Raising a lower bound a few operators at a time: 4 electrons in 4 orbitals of the cation [C+]1=CO1 with its C2–O bond stretched to 1.90 Å

The cation C₂HO⁺ (SMILES [C+]1=CO1, with its heavy atoms numbered from the left), with its C2–O bond stretched from 1.26 to 1.90 Å. Bond lengths in Å: C1–C2 1.26; C1–O 1.15. We keep 4 electrons in 4 delocalized RHF/def2-SVP orbitals, named by their main parts, and freeze the other 16. Filled in the mean field: 1 = σ(C1–C2–O) + sp(O), 2 = σ(C1–C2–O) − sp(O). Empty: 3 = p(C2) − [p(C2) + p(O)], 4 = p(C2) + [p(C2) + p(O)].

Let a_p and b_p remove an up and a down electron from orbital p, and E_pq = a_p†a_q + b_p†b_q. Then H = Σ h_pq E_pq + ½ Σ (pq|rs) (E_pq E_rs − δ_qr E_ps) is defined by these rounded integrals, with h_pq = h_qp and (pq|rs) = (qp|rs) = (rs|pq). Any others are set to zero. That can drop small repulsion integrals. With that and the rounding, this H is only a model of the active space. Energies are in millihartree.
h11 = −3285, h22 = −2936, h33 = −1744, h44 = −1862, h12 = 129, h13 = −223, h14 = 285, h23 = −120, h24 = 172, h34 = 179
(11|11) = 732, (11|22) = 630, (11|33) = 381, (11|44) = 434, (22|22) = 712, (22|33) = 352, (22|44) = 409, (33|33) = 573, (33|44) = 493, (44|44) = 535
(12|12) = 114, (13|13) = 40, (14|14) = 60, (23|23) = 25, (24|24) = 46, (34|34) = 39
(11|12) = −45, (11|13) = 90, (11|14) = −115, (11|23) = 24, (11|24) = −36, (11|34) = −62, (22|12) = −84, (22|13) = 61, (22|14) = −76, (22|23) = 55, (22|24) = −79, (22|34) = −60, (33|12) = 49, (33|13) = −40, (33|14) = 29, (33|23) = −37, (33|24) = 41, (33|34) = 20, (44|12) = 34, (44|13) = −13, (44|14) = 18, (44|23) = −15, (44|24) = 33, (44|34) = 8
(12|13) = −18, (12|14) = 20, (12|23) = −12, (12|24) = 19, (12|34) = 10, (13|14) = −39, (13|23) = 16, (13|24) = −21, (13|34) = −12, (14|23) = −17, (14|24) = 23, (14|34) = 18, (23|24) = −27, (23|34) = −7, (24|34) = 15

E₀ is the lowest energy of this finite-basis H for N↑ = 2 up and N↓ = 2 down electrons. Write u_p = a_p†a_p and d_p = b_p†b_p for the occupations. ⟨H⟩ is linear in the moments, the expectation values of normal-ordered products, which make up the reduced density matrices (RDMs). As H is real, we can take the state to be real, so that a product and its adjoint have the same moment. We also average every state over exchanging up and down, so that ⟨d1⟩ = ⟨u1⟩ and so on. Minimizing ⟨H⟩ over all values of the moments that meet a chosen set of necessary conditions is a semidefinite program, and gives a lower bound (the variational 2-RDM method, or bootstrap).

The N-representability conditions that we impose are:
- Sum rules: ⟨(N↑ − 2)X⟩ = ⟨(N↓ − 2)X⟩ = 0, where X is 1, a_p†a_q or b_p†b_q.
- Box bounds: a product of occupations has a moment between 0 and 1, and any other moment is within ±0.5.
- ⟨A†A⟩ ≥ 0 for each single operator A that is a product of one or two creators or annihilators.
- The square O†O has ⟨O†O⟩ ≥ 0 for every real combination O of the operators in a chosen basis, so that their moment matrix ⟨A†B⟩ is positive semidefinite. It has a block for each way of changing N↑ and N↓, up to exchanging them: a†a (with b†b and 1), a†b, aa, ba, a†a†, a†b†, a and a†. Complete blocks give the P (pair), Q (hole pair) and G (particle–hole) conditions.

This H is small enough to diagonalize, so we do that first. To make a trial state, we take the main kets of the exact lowest state, and optimize and round their amplitudes. This trial state, which we don't normalize, gives an upper bound. In its kets, pq creates the singlet pair a_p†b_q† + a_q†b_p†, and pp creates a_p†b_p†.
ψ = 500|11 22⟩ − 20|11 44⟩ − 16|22 44⟩ + 14|11 34⟩ − 12|11 33⟩ − 11|22 33⟩ + 11|22 34⟩ + 10|12 44⟩ − 8|11 23⟩ − 8|12 34⟩ + 7|12 33⟩ + 6|11 24⟩ − 4|13 22⟩
Its energy is U ≈ −8717.203, and its correlation energy, counted from its first ket, is 11.2. The orbitals hold 1.99, 1.99, 0.01 and 0.01 electrons. By the gap we mean U minus the lower bound, and by a gain or loss a rise or fall of the lower bound. We also solve with complete blocks beforehand, and use that bound and E₀ to judge our progress and decide when to stop.

We start with the operators that come nearest to annihilating ψ, those whose ⟨A†A⟩ in ψ is under 0.1 times its average over all states with this number and spin:
Block a†a: all but the constant, u1, u2, a3†a1, a3†a2, a4†a1, a4†a2, d1, d2, b3†b1, b3†b2, b4†b1 and b4†b2
Block a†b: all but a3†b1, a3†b2, a4†b1 and a4†b2
Block aa: all but a2a1
Block ba: all but b1a1, b2a1, b1a2 and b2a2
Block a†a†: all but a3†a4†
Block a†b†: all but a3†b3†, a3†b4†, a4†b3† and a4†b4†
Block a: a3, a4
Block a†: a1†, a2†
The bound is then −9179.

At each step we look for single operators or small groups that would rule out the current minimizer, and shortlist them, mainly by cheap estimates that use ψ. We try each candidate by solving again, and keep the one that raises the bound most per operator. Those that we show or work through are picked afterwards: the winner, and a sample that favours large gains and violations. Choices are made before rounding, and ties or very near ties are broken arbitrarily. Gains, losses and computed bounds follow from the rounded gaps, so a very small gain or loss shows as zero. Moments, matrix entries, weights and other diagnostics are each rounded from unrounded values, so they can disagree in the last digits, or show as zero when small. Numbers are computed in floating point unless they are called proved. Proved bounds are rounded outwards, and the windows between them come from the printed numbers, as do percentages. By the minimizer we mean the optimal moments, taken near their analytic centre if they aren't unique.

Step 1. The gap is 462. We try 37 candidates.
The off-diagonal moments that lower the minimizer's energy most, relative to ψ, are ⟨a2†a4⟩ = −0.5 (0.01 in ψ; coefficient 688 in ⟨H⟩, counting every term with this moment), ⟨d1a1†a4⟩ = 0.5 (0.00 in ψ; coefficient −460 in ⟨H⟩), ⟨u2a1†a4⟩ = 0.5 (0.00 in ψ; coefficient −380 in ⟨H⟩) and ⟨d1a1†a3⟩ = −0.5 (−0.01 in ψ; coefficient 360 in ⟨H⟩).
As a check, we then solve for each operator not yet in block a†a, with these gains: the constant → 8; u1 → 8; u2 → 8; a3†a1 → 197; a3†a2 → 153; a4†a1 → 220; a4†a2 → 192; d1 → 8; d2 → 8; b3†b1 → 197; b3†b2 → 153; b4†b1 → 220; b4†b2 → 192.
And for each not yet in block a†b: a3†b1 → 183; a3†b2 → 154; a4†b1 → 222; a4†b2 → 179.
And for each not yet in block aa: a2a1 → 16.
And for each not yet in block ba: b1a1 → 174; b2a1 → 156; b1a2 → 156; b2a2 → 125.
And for each not yet in block a†a†: a3†a4† → 16.
And for each not yet in block a†b†: a3†b3† → 99; a3†b4† → 207; a4†b3† → 207; a4†b4† → 151.
And for each not yet in block a: a1 → 4; a2 → 4.
And for each not yet in block a†: a3† → 4; a4† → 4.
The best of these is also the best of our candidates. We keep a4†b1.

Step 2. The gap is 239.6. We try 29 candidates.
Off the diagonal, the energy is lowered most by ⟨d2a2†a3⟩ = −0.5 (−0.02 in ψ; coefficient 220 in ⟨H⟩), ⟨u1a2†a3⟩ = −0.50 (−0.02 in ψ; coefficient 168 in ⟨H⟩) and ⟨a2†b2†b4a3⟩ = 0.5 (0.03 in ψ; coefficient −108 in ⟨H⟩).
As a check, we then solve for each operator not yet in block a†a, with these gains: the constant → 1.9; u1 → 1.9; u2 → 1.9; a3†a1 → 74.9; a3†a2 → 138.0; a4†a1 → 38.1; a4†a2 → 99.5; d1 → 1.9; d2 → 1.9; b3†b1 → 74.9; b3†b2 → 138.0; b4†b1 → 38.1; b4†b2 → 99.5.
And for each not yet in block a†b: a3†b1 → 106.6; a3†b2 → 109.5; a4†b2 → 131.2.
And for each not yet in block aa: a2a1 → 9.9.
And for each not yet in block ba: b1a1 → 35.3; b2a1 → 61.4; b1a2 → 61.4; b2a2 → 113.0.
And for each not yet in block a†a†: a3†a4† → 9.9.
And for each not yet in block a†b†: a3†b3† → 88.9; a3†b4† → 79.7; a4†b3† → 79.7; a4†b4† → 40.4.
And for each not yet in block a: a1 → 0.0; a2 → 1.9.
And for each not yet in block a†: a3† → 1.9; a4† → 0.0.
The best of these is also the best of our candidates. We keep a3†a2.

The dual solution is a certificate: it writes ⟨H⟩ as the bound plus nonnegative terms, such as weighted squares. A term's slack is its value in ψ, so the slacks add up to the gap and show where the bound, or ψ, falls short. In a tight certificate, an operator's square can therefore have a large weight only if the operator nearly annihilates ψ. A certificate's split into squares isn't unique, so squares that we quote in different places can come from different splits.

Step 3. The gap is 101.6. We try 25 candidates, and show 8.
Terms with most slack, taking at most one from each block: 92(0.5 + ⟨a2†b2†b4a4⟩) has 42; 80(0.5 + ⟨a1†b1†b3a3⟩) has 38.
(a) The minimizer has ⟨a1†b1†b3a3⟩ = −0.5 (−0.02 in ψ; coefficient 80 in ⟨H⟩), ⟨u1⟩ = 0.99, ⟨u3⟩ = 0.01 and ⟨u1d3⟩ = 0.01. For O = a1†b3 − 0.4 a3†b1,
⟨O†O⟩ = [⟨u3⟩ − ⟨u1d3⟩] + 0.16[⟨u1⟩ − ⟨u1d3⟩] + 0.8⟨a1†b1†b3a3⟩ = 0.00 + 0.16 − 0.40 = −0.24, against 0.14 in ψ.
Adding a3†b1 would constrain ⟨a1†b1†b3a3⟩, whose box-bound term has slack 38. It gains 44.0.
(b) The minimizer has ⟨a2†b2†b4a4⟩ = −0.5 (−0.04 in ψ; coefficient 92 in ⟨H⟩), ⟨u2⟩ = 0.99, ⟨u4⟩ = 0.01 and ⟨u2d4⟩ = 0.00. For O = a2†b4 − 0.4 a4†b2,
⟨O†O⟩ = [⟨u4⟩ − ⟨u2d4⟩] + 0.16[⟨u2⟩ − ⟨u2d4⟩] + 0.8⟨a2†b2†b4a4⟩ = 0.01 + 0.16 − 0.40 = −0.23, against 0.13 in ψ.
Adding a4†b2 would constrain ⟨a2†b2†b4a4⟩, whose box-bound term has slack 42. It gains 50.8.
(c) The minimizer has ⟨u2u4⟩ = 0.00. For O = b2†b4 + 0.4 a4†a2,
⟨O†O⟩ = [⟨u4⟩ − ⟨u2u4⟩] + 0.16[⟨u2⟩ − ⟨u2u4⟩] + 0.8⟨a2†b2†b4a4⟩ = 0.01 + 0.16 − 0.40 = −0.23, against 0.13 in ψ.
Adding a4†a2 would constrain ⟨a2†b2†b4a4⟩, whose box-bound term has slack 42. It gains 50.3.
Gains from other candidates: b3†b1 → 34.8; b4†b2 → 40.1; b2a2 → 40.1; a3†b3† → 35.0; a4†b4† → 38.7.
We keep a4†b2.

Step 4. The gap is 50.8. We try 24 candidates, and show 8.
Slack in each block or other part of the certificate, leaving out any that rounds to zero: box bounds 38, a†a 5, a†b 7, a†b† 1.
Terms with most slack: 80(0.5 + ⟨a1†b1†b3a3⟩) has 38.
(a) The minimizer has ⟨a1†b1†b3a3⟩ = −0.5 (−0.02 in ψ; coefficient 80 in ⟨H⟩), ⟨u1⟩ = 0.99, ⟨u3⟩ = 0.01 and ⟨u1d3⟩ = 0.01. For O = a1†b3 − 0.4 a3†b1,
⟨O†O⟩ = [⟨u3⟩ − ⟨u1d3⟩] + 0.16[⟨u1⟩ − ⟨u1d3⟩] + 0.8⟨a1†b1†b3a3⟩ = 0.00 + 0.16 − 0.40 = −0.24, against 0.14 in ψ.
Adding a3†b1 would constrain ⟨a1†b1†b3a3⟩, whose box-bound term has slack 38. It gains 43.4.
(b) The minimizer has ⟨u1u3⟩ = 0.01. For O = b1†b3 + 0.4 a3†a1,
⟨O†O⟩ = [⟨u3⟩ − ⟨u1u3⟩] + 0.16[⟨u1⟩ − ⟨u1u3⟩] + 0.8⟨a1†b1†b3a3⟩ = 0.00 + 0.16 − 0.40 = −0.24, against 0.14 in ψ.
Adding a3†a1 would constrain ⟨a1†b1†b3a3⟩, whose box-bound term has slack 38. It gains 39.2.
Gains from other candidates: a4†a1 → 2.4; a4†a2 → 3.1; b3†b1 → 35.2; a3†b2 → 8.2; b1a1 → 32.2; a3†b3† → 36.5.
We keep a3†b1.

If a square averages to −v at the minimizer, forcing it up to zero should raise the bound by about kv²/2, where k is its stiffness. A new operator often gains more than that, since it allows other squares too. One extra solve gives the stiffness of every square: 1/k = gᵀ(∇²Φ)⁻¹g, where g is the gradient of that average with respect to the independent moments, and Φ = −μ Σ log det is the interior-point solver's barrier, summed over the blocks and scalar inequalities, at the central path's point with μ = gap/200. These estimates can be a poor guide, so we leave them out at steps where box bounds account for much of the gap, and out of a step's table, or its set of worked examples, if that has an estimate far above the gap.

Step 5. The gap is 7.38. We try 29 candidates, and show 9.
Slack by part: a†a 2.5, a†b 4.7, a†b† 0.2.
Terms with most slack: the square of a2†b3 − 0.66 a1†b4 − 0.54 a2†b4 + 0.43 a1†b3 + … with weight 485 has 3.4; the square of b2†b3 + 0.32 a1†a4 − 0.32 b2†b4 − 0.31 a3†a4 + … with weight 212 has 2.1.
(a) The minimizer has ⟨a2†b2†b3a3⟩ = −0.09 (−0.02 in ψ; coefficient 50 in ⟨H⟩) and ⟨a2†b2†b4a3⟩ = 0.060 (0.028 in ψ; coefficient −108 in ⟨H⟩). For A = a2†b3, B = a2†b4, C = a3†b2 and D = a4†b2,
⟨A†A⟩ = ⟨u3⟩ − ⟨u2d3⟩ = 0.0079
⟨A†B⟩ = ⟨a3†a4⟩ − ⟨d2a3†a4⟩ = −0.0050, ⟨B†B⟩ = ⟨u4⟩ − ⟨u2d4⟩ = 0.004
⟨A†C⟩ = −⟨a2†b2†b3a3⟩ = 0.089, ⟨B†C⟩ = −⟨a2†b2†b4a3⟩ = −0.060, ⟨C†C⟩ = ⟨u2⟩ − ⟨u2d3⟩ = 0.99
⟨A†D⟩ = −⟨a2†b2†b4a3⟩ = −0.060, ⟨B†D⟩ = −⟨a2†b2†b4a4⟩ = 0.058, ⟨C†D⟩ = −⟨d2a3†a4⟩ = 0.00, ⟨D†D⟩ = ⟨u2⟩ − ⟨u2d4⟩ = 0.99
So O = A − 0.9B − 0.1C + 0.1D has ⟨O†O⟩ = −0.011, against 0.0058 in ψ.
Adding a3†b2 would give the enlarged matrix the lowest eigenvalue −0.016, whose eigenvector's square has stiffness 30000, which suggests a gain of 3.8. It gains 6.10.
(b) For A = a1†b1† and B = a4†b4†,
⟨A†A⟩ = 1 − 2⟨u1⟩ + ⟨u1d1⟩ = 0.0005
⟨A†B⟩ = ⟨a1†b1†b4a4⟩ = −0.043, ⟨B†B⟩ = 1 − 2⟨u4⟩ + ⟨u4d4⟩ = 0.99
So O = A + 0.04B has ⟨O†O⟩ = −0.0014, against 0.0015 in ψ.
Adding a4†b4† would give eigenvalue −0.0022 and stiffness 120000, so we expect 0.29. It gains 0.58.
Gains from other candidates: a3†a1 → 0.81; a4†a1 → 0.11; a4†a2 → 2.06; b3†b1, b3†b2 and b4†b2 → 3.78; b4†b1 → 0.12; b1a1, b1a2 and b2a2 → 4.32; a3†b4† → 0.07.
We keep a3†b2.

Step 6. The gap is 1.278. We try 29 candidates, and show 10.
Slack by part: a†a 0.41, a†b 0.66, aa 0.02, ba 0.02, a†a† 0.02, a†b† 0.15.
The minimizer has ⟨a1†b1†b4a4⟩ = −0.042 (−0.032 in ψ; coefficient 120 in ⟨H⟩) and ⟨a1†b1†b3a3⟩ = −0.034 (−0.022 in ψ; coefficient 80 in ⟨H⟩). For A = a1†b1†, B = a4†b4†, C = a3†b3† and D = a4†b3†,
⟨A†A⟩ = 1 − 2⟨u1⟩ + ⟨u1d1⟩ = 0.0014
⟨A†B⟩ = ⟨a1†b1†b4a4⟩ = −0.042, ⟨B†B⟩ = 1 − 2⟨u4⟩ + ⟨u4d4⟩ = 0.99
⟨A†C⟩ = ⟨a1†b1†b3a3⟩ = −0.034, ⟨B†C⟩ = ⟨a3†b3†b4a4⟩ = 0.00, ⟨C†C⟩ = 1 − 2⟨u3⟩ + ⟨u3d3⟩ = 0.99
⟨A†D⟩ = ⟨a1†b1†b4a3⟩ = 0.019, ⟨B†D⟩ = −⟨a3†a4⟩ + ⟨d4a3†a4⟩ = 0.00, ⟨C†D⟩ = −⟨a3†a4⟩ + ⟨d3a3†a4⟩ = 0.00, ⟨D†D⟩ = 1 − ⟨u3⟩ − ⟨u4⟩ + ⟨u3d4⟩ = 0.99
So O = A + 0.04B + 0.03C − 0.02D has ⟨O†O⟩ = −0.0019, against 0.00062 in ψ.
Adding a3†b3†, a4†b3† and a4†b4† would give eigenvalue −0.0039 and stiffness 62000, so we expect 0.47. They gain 0.650, and separately they gain 0.065, 0.029 and 0.407.
Other candidates:
add | lowest eigenvector of the enlarged matrix | eigenvalue −v | eigenvector's square in ψ | k | kv²/2 | gain
a3†a1, b4†b2 | 0.7 b1†b3 − 0.7 a2†a4 + 0.1 a1†a4 − 0.07 a1†a3 + … | −0.0040 | 0.0031 | 37000 | 0.30 | 0.379
a4†a1 | 0.7 a2†a3 + 0.4 b1†b4 + 0.3 a2†a4 + 0.05 a4†a1 + … | −0.0013 | 0.0013 | 160000 | 0.14 | 0.205
a4†a2 | 0.7 a1†a3 − 0.6 b2†b4 + 0.3 a1†a4 − 0.06 a4†a2 + … | −0.0025 | 0.0016 | 100000 | 0.31 | 0.374
b3†b2 | 0.6 a1†a4 + 0.6 b1†b4 − 0.2 a2†a4 + 0.03 b3†b2 + … | −0.00027 | 0.0016 | 480000 | 0.017 | 0.021
b4†b1 | 0.7 a1†a4 + 0.7 b2†b3 − 0.1 a1†a3 + 0.05 b4†b1 + … | −0.0024 | 0.0025 | 120000 | 0.35 | 0.315
b4†b2 | 0.8 b1†b3 − 0.6 a2†a4 + 0.1 b2†b4 − 0.06 b4†b2 + … | −0.0020 | 0.0018 | 98000 | 0.20 | 0.257
a2a1 | a4a3 − 0.2 a3a1 − 0.2 a4a1 − 0.04 a2a1 + … | −0.0011 | 0.0012 | 290000 | 0.18 | 0.307
a3†a4† | a1†a2† + 0.2 a2†a4† − 0.2 a2†a3† − 0.04 a3†a4† + … | −0.0011 | 0.0012 | 290000 | 0.18 | 0.307
a4†b4† | 0.7 a2†b2† + 0.6 a1†b1† − 0.2 a1†b2† + 0.05 a4†b4† + … | −0.0018 | 0.0017 | 130000 | 0.21 | 0.407
We keep a4†b4†. To see why a2†b2† and a4†b4† go together, note that a2†b2†|11 44⟩ = a4†b4†|11 22⟩. These kets have amplitudes −20 and 500 in ψ, so they cancel in a2†b2† + 0.04 a4†b4†. Its square averages to 0.0021 in ψ, against 0.0037 for a2†b2† alone.

Step 7. The gap is 0.871. We try 26 candidates, and show 10.
Terms with most slack: the square of a1†a4 + 0.42 b2†b3 − 0.41 u4 − 0.34 b2†b4 + … with weight 184 has 0.35; the square of a2†b2† + 0.7 a1†b1† − 0.67 a1†b2† − 0.67 a2†b1† + … with weight 216 has 0.17; the square of a1†b3 + 0.52 a2†b4 − 0.33 a4†b3 − 0.21 a1†b4 + … with weight 583 has 0.14.
(a) The minimizer has ⟨a1†a2†a4a3⟩ = 0.030 (0.000 in ψ; coefficient −16 in ⟨H⟩). For A = a1†a2† and B = a3†a4†,
⟨A†A⟩ = 1 − ⟨u1⟩ − ⟨u2⟩ + ⟨u1u2⟩ = 0.00022
⟨A†B⟩ = ⟨a1†a2†a4a3⟩ = 0.030, ⟨B†B⟩ = 1 − ⟨u3⟩ − ⟨u4⟩ + ⟨u3u4⟩ = 0.99
So O = A − 0.03B has ⟨O†O⟩ = −0.00069, against 0.00089 in ψ.
Adding a3†a4† would give eigenvalue −0.00071 and stiffness 460000, so we expect 0.12. It gains 0.217.
(b) The minimizer has ⟨a1†a2†a4a3⟩ = 0.030 (0.000 in ψ; coefficient −16 in ⟨H⟩). For A = a1†a3, B = a2†a4, C = b2†b4 and D = a4†a2,
⟨A†A⟩ = ⟨u3⟩ − ⟨u1u3⟩ = 0.00156
⟨A†B⟩ = −⟨a1†a4†a3a2⟩ = −0.00200, ⟨B†B⟩ = ⟨u4⟩ − ⟨u2u4⟩ = 0.0034
⟨A†C⟩ = ⟨a1†b4†b2a3⟩ = −0.00024, ⟨B†C⟩ = ⟨a2†b4†b2a4⟩ = 0.0000, ⟨C†C⟩ = ⟨u4⟩ − ⟨u2u4⟩ = 0.0034
⟨A†D⟩ = ⟨a1†a2†a4a3⟩ = 0.0295, ⟨B†D⟩ = 0, ⟨C†D⟩ = ⟨a2†b2†b4a4⟩ = −0.045, ⟨D†D⟩ = ⟨u2⟩ − ⟨u2u4⟩ = 0.99
So O = A + 0.5B − 0.5C − 0.05D has ⟨O†O⟩ = −0.0012, against 0.0017 in ψ.
Adding a4†a2 would give eigenvalue −0.0016 and stiffness 160000, so we expect 0.20. It gains 0.282.
(c) The minimizer has ⟨a1†a2†a4a3⟩ = 0.030 (0.000 in ψ; coefficient −16 in ⟨H⟩), ⟨u1u2⟩ = 0.99 and ⟨u3u4⟩ = 0.00022. For O = a4a3 − 0.03 a2a1,
⟨O†O⟩ = ⟨u3u4⟩ + 0.0009⟨u1u2⟩ − 0.06⟨a1†a2†a4a3⟩ = 0.00022 + 0.00089 − 0.00180 = −0.00069, against 0.00089 in ψ.
Adding a2a1 would give eigenvalue −0.00071 and stiffness 460000, so we expect 0.12. It gains 0.217.
Gains from other candidates: a3†a1 → 0.136; a4†a1 → 0.109; b4†b1 → 0.225; b4†b2 → 0.132; a3†b3†, a3†b4† and a4†b3† → 0.370; a3†b3† and a4†b3† → 0.243; a4†b3† → 0.081.
We keep a4†a2. Note that b2†b4|11 44⟩ = a4†a2|11 22⟩. These kets have amplitudes −20 and 500 in ψ, so they cancel in b2†b4 + 0.04 a4†a2. Its square averages to 0.0016 in ψ, against 0.0032 for b2†b4 alone.

Step 8. The gap is 0.589. We try 25 candidates, and show 9.
Terms with most slack: the square of a2†b2† − 0.62 a1†b2† − 0.62 a2†b1† + 0.6 a1†b1† + … with weight 242 has 0.15; the square of b2†b4 − 0.89 b2†b3 − 0.8 a1†a3 − 0.66 b1†b4 + … with weight 95 has 0.13.
add | eigenvector | −v | in ψ | k | kv²/2 | gain
b4†b1 | 0.7 a1†a4 + 0.6 b2†b3 + 0.3 a2†a3 + 0.03 b4†b1 + … | −0.00036 | 0.00063 | 470000 | 0.030 | 0.052
a2a1 | 0.8 a4a3 − 0.5 a3a1 − 0.4 a4a1 − 0.01 a2a1 + … | −0.000077 | 0.000067 | 3400000 | 0.010 | 0.024
b1a1 | 0.7 b3a3 + 0.5 b4a4 + 0.3 b4a3 + 0.023 b1a1 + … | −0.00035 | 0.00028 | 510000 | 0.031 | 0.044
b1a1, b2a2 | 0.7 b3a3 + 0.6 b4a4 + 0.2 b4a3 + 0.2 b3a4 + … | −0.0011 | 0.00066 | 94000 | 0.057 | 0.096
a3†a4† | 0.8 a1†a2† + 0.5 a2†a4† − 0.4 a2†a3† − 0.01 a3†a4† + … | −0.000077 | 0.000067 | 3400000 | 0.010 | 0.024
a3†b3† | 0.8 a1†b1† + 0.5 a2†b2† − 0.3 a1†b2† + 0.03 a3†b3† + … | −0.00057 | 0.0010 | 340000 | 0.055 | 0.106
a3†b3†, a3†b4† | 0.7 a1†b1† + 0.6 a2†b2† − 0.2 a2†b1† − 0.2 a1†b2† + … | −0.0012 | 0.0010 | 180000 | 0.13 | 0.213
a3†b3†, a3†b4†, a4†b3† | 0.7 a1†b1† + 0.7 a2†b2† + 0.1 a2†b4† + 0.1 a4†b2† + … | −0.0022 | 0.00014 | 120000 | 0.29 | 0.325
a4†b3† | 0.6 a2†b2† + 0.5 a1†b1† − 0.4 a1†b2† − 0.018 a4†b3† + … | −0.00022 | 0.00049 | 1400000 | 0.034 | 0.061
We keep a3†b3†, a3†b4† and a4†b3†.

With 10 operators added, the bound is −8717.467 and the gap is 0.264. We stop here, because little is left to gain in this way.

To judge what completing one block would gain, we can add up kv²/2 over the negative eigenvectors that it would have at the last minimizer:
block | lowest eigenvalue | Σ kv²/2 | gain
a†a | −0.00069 | 0.10 | 0.107
aa | −0.00012 | 0.023 | 0.044
ba | −0.0011 | 0.058 | 0.066
a†a† | −0.00012 | 0.023 | 0.044
Completing every block, which gives all of P, Q and G, would leave a gap of 0.121. Adding the T1 and T2 conditions as well, ⟨O†O + OO†⟩ ≥ 0 for every cubic O, would leave 0.115.

To see which of the first 7 choices still matter, we take each out of the final basis in turn:
operators | gain when added | loss if removed now
a4†b1 | 222 | 0.251
a3†a2 | 138.0 | 0.097
a4†b2 | 50.8 | 0.193
a3†b1 | 43.4 | 0.172
a3†b2 | 6.10 | 0.218
a4†b4† | 0.407 | 0.490
a4†a2 | 0.282 | 0.237

A cheaper search takes the candidate with the highest score per operator at each step, without trying the others. Let −v be the lowest eigenvalue that the candidate's block would have at the minimizer, and s the average in ψ of that eigenvector's square. From the same start, each score picks up to 10 operators, and stops sooner if it finds no candidate that fits. These are its picks, and the gap after each:
By the violation v: the constant → 454; a3†a2 → 307; a4†b4† → 167.0; a3†a1 → 17.83; a4†a2 → 9.74; a4†a1 → 2.057; a3†b3† → 1.435; a3†b4† and a4†b3† → 0.215; b2a2 → 0.199.
By the relative violation v/(v + s): b2a2 → 337; b1a1 → 163.2; b2a1 → 14.78; a4†a2 → 6.48; a4†a1 → 4.34; b1a2 → 2.551; a3†a1 → 1.521; a3†a2 → 1.005; a3†b1 → 1.000; u1 → 0.747.
By their product v²/(v + s): b2a2 → 337; b1a1 → 163.2; b2a1 → 14.78; a4†a2 → 6.48; a3†b3†, a3†b4†, a4†b3† and a4†b4† → 0.540; b1a2 → 0.315; a4†a1 → 0.248.
The search above left 0.264 after 10 operators.

The sum-of-squares certificate for the conditions that we chose, rounded to rational numbers and verified in exact arithmetic, proves E₀ ≥ −8717.468. These are some of its main squares:
weight | operator | slack
580 | a1†b1† + 0.42 a2†b2† + 0.19 a2†b4† + 0.19 a4†b2† + … | 0.022
573 | a1†b4 + 0.43 a1†b2 + 0.41 a2†b4 + 0.34 a1†b1 + … | 0.010
503 | a1†b3 − 0.44 a1†b1 − 0.27 a4†b3 − 0.25 a1†b2 + … | 0.022
365 | a2†b4 + 0.45 a2†b2 − 0.22 a2†b3 − 0.18 a1†b2 + … | 0.006
249 | a2†b2† − 0.61 a1†b2† − 0.61 a2†b1† − 0.25 a2†b4† + … | 0.012
148 | a1†a3 + 0.76 b1†b4 − 0.68 b2†b4 − 0.66 d4 + … | 0.089
Since a1†b1† puts an electron into the nearly full σ(C1–C2–O) + sp(O), it nearly annihilates ψ, and its square averages to only 0.0025 there.
Since a1†b4 puts an electron into the nearly full σ(C1–C2–O) + sp(O), it nearly annihilates ψ, and its square averages to only 0.0021 there.
The operator a2†b2† − 1.2 a1†b2† puts an electron into the combination of orbitals φ2 − 1.2φ1 (where φ_p is orbital p), which already holds 1.00 up electrons. So its square averages to only 0.00046 in ψ, against 0.0037 for a2†b2† alone.

With the trial state, we have proved −8717.468 ≤ E₀ ≤ −8717.202, a window of 0.266, or 2.4% of ψ's correlation energy. Our earlier diagonalization gave E₀ ≈ −8717.318, so the lower bound is off by 0.150 and the upper by 0.116.